Glauber dynamics of the hard-core gas on the diamond lattice

Every site of the diamond lattice (each site has 4 neighbours) has a particle (●) or none (○). A configuration's weight has a factor 0 per bond with both ends occupied and 1/2 per particle. At rate 1 each site is redrawn given the rest. Bound the generator's least nonzero decay rate Δ, for all large periodic systems whose sides are multiples of 6 cells.

All bounds and ranges are rounded outwards (lower limits down, upper ones up). The percentage width comes from the printed bounds.

Dobrushin's bound. A one-site difference between two coupled copies heals at rate 1. It spreads to a neighbour no faster than its influence, the total variation by which it changes that neighbour's law. So Δ ≥ 1 − Σ influence. Throughout, outside neighbours are treated as independent, even if shared or adjacent, which only adds cases. A site's law, as one neighbour (the partner) changes, with one row for each value of its odds:
other neighbours | odds ●:○ without the partner | P(●) if the partner is ●, ○ | influence
●●● | 0:1 | 0, 0 | 0
○○○ | 1:2 | 0, 1/3 | 1/3
Here 1 − (4·1/3) is −1/3, so it fails.

Pairs. Minus the generator is a sum H of projectors hₓ = 1 − (conditional average over site x), which commute unless adjacent, so H² ≥ H + Σ{h,h′} over bonds. Also {h,h′} ≥ −c(h + h′), with c the two sites' maximal correlation given the rest. The largest distinct values:
their odds without each other | joint weights | c²
1:2, 1:2 | [[0,1], [1,2]] | 1²/(1·3·1·3) = 1/9
So the largest c equals the largest influence, and this gains nothing on Dobrushin.

Clusters. A semidefinite program shares the products in H² among the bonds and the connected sets of k sites, so that each set's Σb{h,h′} + Σah is ≥ 0 for every boundary. Then Δ ≥ 1 − Σa, summed over the sets that contain a site.
k | shapes | boundary cases | Δ ≥ (each a constant) | Δ ≥ (each a depends on the neighbours) | unknowns in the latter | seconds
2 | 1 | 2 | fails (≈ −0.33) | fails (≈ −0.33) | 1 | 0.01
3 | 1 | 7 | fails (≈ −0.10) | fails (≈ −0.10) | 5 | 0.02
4 | 2 | 18 | 0.0764 | 0.0764 | 11 | 0.05
5 | 3 | 49 | 0.191 | 0.191 | 25 | 0.2
Without the positive products of non-neighbours, k = 5 gives none.

Upper bound. Δ ≤ ⟨H²⟩/⟨H⟩ for any test function. Take Σεₓuₓ, with u = 1, 0 on ●, ○ and ε alternating in sign. With dₓ = hₓuₓ, the ratio is 1 + 2Σ_bonds Re(ε*ε′)⟨dd′⟩/Σ_sites |ε|²⟨d²⟩. Each average lies between its extremes over all boundary conditions of a surrounding patch:
patch | ⟨d²⟩ | ⟨dd′⟩ | Δ ≤
8 sites (0.01 s) | 0.059 to 0.203 | 0.0075 to 0.0556 | 0.853
10 sites (0.01 s) | 0.059 to 0.203 | 0.0075 to 0.0556 | 0.853
14 sites (0.02 s) | 0.059 to 0.166 | 0.0075 to 0.0501 | 0.820
20 sites (0.5 s) | 0.059 to 0.149 | 0.0075 to 0.0449 | 0.799
Per cell, the last is 1 + (−8·0.0075)/(2·0.149). So 0.191 ≤ Δ ≤ 0.799, a width of 76% of the upper bound.